12 repelling beads joined by 11 springs into a tree

Classical beads a to l move in a plane. Each of the springs ab, bc, cd, de, dh, dk, dl, ef, eg, hi, hj has the energy r²/2, and each of the 66 pairs of beads adds 1/r, r being their distance. Springs can cross. Enclose the lowest energy E₀.

Bounds are rounded outwards (lower ones down, upper ones up), the best c down, and energies in other dimensions up. Unless stated otherwise, gaps come from the printed bounds.

For any w > 0, 1/r ≥ m(w) − wr²/2 with m = (3/2)w^(1/3), and equality at w = 1/r³. Giving each pair a weight w leaves Σ m(w) plus a quadratic form in the positions, with the matrix Ω = L − L(w), where L is the springs' graph Laplacian and L(w) that of the weights. So Ω ⪰ 0 proves E₀ ≥ Σ m(w).

Equal weights. The degrees are 1, 2, 2, 5, 3, 1, 1, 3, 1, 1, 1, 1, and det(λ − L) = λ(λ − 1)³(λ − 3)(λ² − 4λ + 1)(λ² − 4λ + 2)(λ³ − 8λ² + 11λ − 2). Its lowest nonzero root, 0.21433, must cover the eigenvalue 12w of L(w), so w = 0.01786 (rounded down) and E₀ ≥ 25.87.

Paths. There are 11, 18, 21, 12, 4 pairs at graph distances D = 1, 2, 3, 4, 5. Try w = c/D³. By Cauchy–Schwarz a pair's r² is at most D times the sum of r² along a shortest path, so it loads each spring there by c/D², shared equally among such paths. The loads, divided by c, are
de dh: 1 + 6/4 + 11/9 + 7/16 + 2/25 = 4.2397
cd: 1 + 5/4 + 9/9 + 8/16 + 4/25 = 3.91
bc: 1 + 2/4 + 5/9 + 8/16 + 4/25 = 2.7156
dk dl: 1 + 4/4 + 5/9 + 1/16 = 2.6181
ef eg hi hj: 1 + 2/4 + 4/9 + 3/16 + 1/25 = 2.1719
ab: 1 + 1/4 + 1/9 + 4/16 + 4/25 = 1.7711
Loads up to 1 keep Ω ⪰ 0, so c ≈ 0.2359. The unrounded c gives m ≈ 0.9268, 0.4634, 0.3089, 0.2317, 0.1854 and E₀ ≥ 28.54. Testing Ω directly allows c = 0.3531, for 32.65.

Free weights. E is convex in the Gram matrix of the beads, so its minimum in 11 dimensions is easy to find, and its unrounded distances give the best w, here rounded down.
pairs | D | r | w | m | r in 2D
ab | 1 | 1.174 | 0.617 | 1.2770 | 1.18
bc | 1 | 1.419 | 0.35 | 1.0571 | 1.43
cd | 1 | 1.764 | 0.182 | 0.8501 | 1.81
de dh | 1 | 1.875 | 0.151 | 0.7988 | 1.94–2.02
dk dl | 1 | 1.323 | 0.431 | 1.1331 | 1.19–1.20
ef eg hi hj | 1 | 1.281 | 0.476 | 1.1712 | 1.27–1.29
ac | 2 | 2.593 | 0.0573 | 0.5783 | 2.61
bd | 2 | 3.182 | 0.031 | 0.4712 | 3.24
ce ch | 2 | 3.058 | 0.0349 | 0.4902 | 2.72–3.50
ck cl | 2 | 2.317 | 0.0804 | 0.6474 | 1.68–2.95
df dg di dj | 2 | 2.944 | 0.0392 | 0.5095 | 3.03–3.12
eh | 2 | 3.187 | 0.0308 | 0.4702 | 3.67
ek el hk hl | 2 | 2.454 | 0.0676 | 0.6110 | 1.85–3.08
fg ij | 2 | 1.747 | 0.187 | 0.8578 | 1.66–1.67
kl | 2 | 2.093 | 0.109 | 0.7165 | 2.21
ad | 3 | 4.356 | 0.0121 | 0.3444 | 4.41
be bh | 3 | 4.315 | 0.0124 | 0.3472 | 3.91–4.79
bk bl | 3 | 3.564 | 0.022 | 0.4203 | 2.88–4.38
cf cg ci cj | 3 | 3.986 | 0.0157 | 0.3756 | 3.18–4.75
ei ej fh gh | 3 | 4.110 | 0.0144 | 0.3649 | 4.38–4.91
fk fl gk gl ik il jk jl | 3 | 3.395 | 0.0255 | 0.4415 | 2.47–4.23
ae ah | 4 | 5.417 | 0.00629 | 0.2769 | 5.00–5.90
ak al | 4 | 4.670 | 0.00982 | 0.3212 | 3.98–5.56
bf bg bi bj | 4 | 5.128 | 0.00741 | 0.2924 | 4.02–6.07
fi fj gi gj | 4 | 4.942 | 0.00828 | 0.3035 | 4.82–6.11
af ag ai aj | 5 | 6.162 | 0.00427 | 0.2434 | 4.93–7.19
Ω has the diagonal 0.264, 0.904, 1.117, 3.454, 1.649, 0.188, 0.188, 1.649, 0.188, 0.188, 0.111, 0.111, and exact elimination finds only the positive pivots 0.264, 0.349, 0.183, 0.435, 0.864, 0.001, 0.001, 0.08, 0.0009, 0.0007, 0.0008. So E₀ ≥ 35.36. Weights of 14 digits (0.02 s) give 35.38, and with the best of 150 descents in 2D,
35.38 ≤ E₀ ≤ 36.06.

Relative to the upper bound, the gap is 28% with equal weights, 21% with paths, 9.5% with the best c and 1.9% with free weights. The relaxed optimum spans 6 dimensions (numerically), with Σx² = 39.3, 28.0, 3.39, 2.19, 1.53, 1.53 along its principal axes. The trial has Σx² = 49.2, 31.9. Of the gap, from unrounded values, 0.7% is the quadratic form Ω, and the tangents lose 99.3%, led by the rows of ek (22.3%), fk (22.3%) and ck (15.3%). The best energies found in 1D (51.81) and in 3D (35.50) obey the same bound.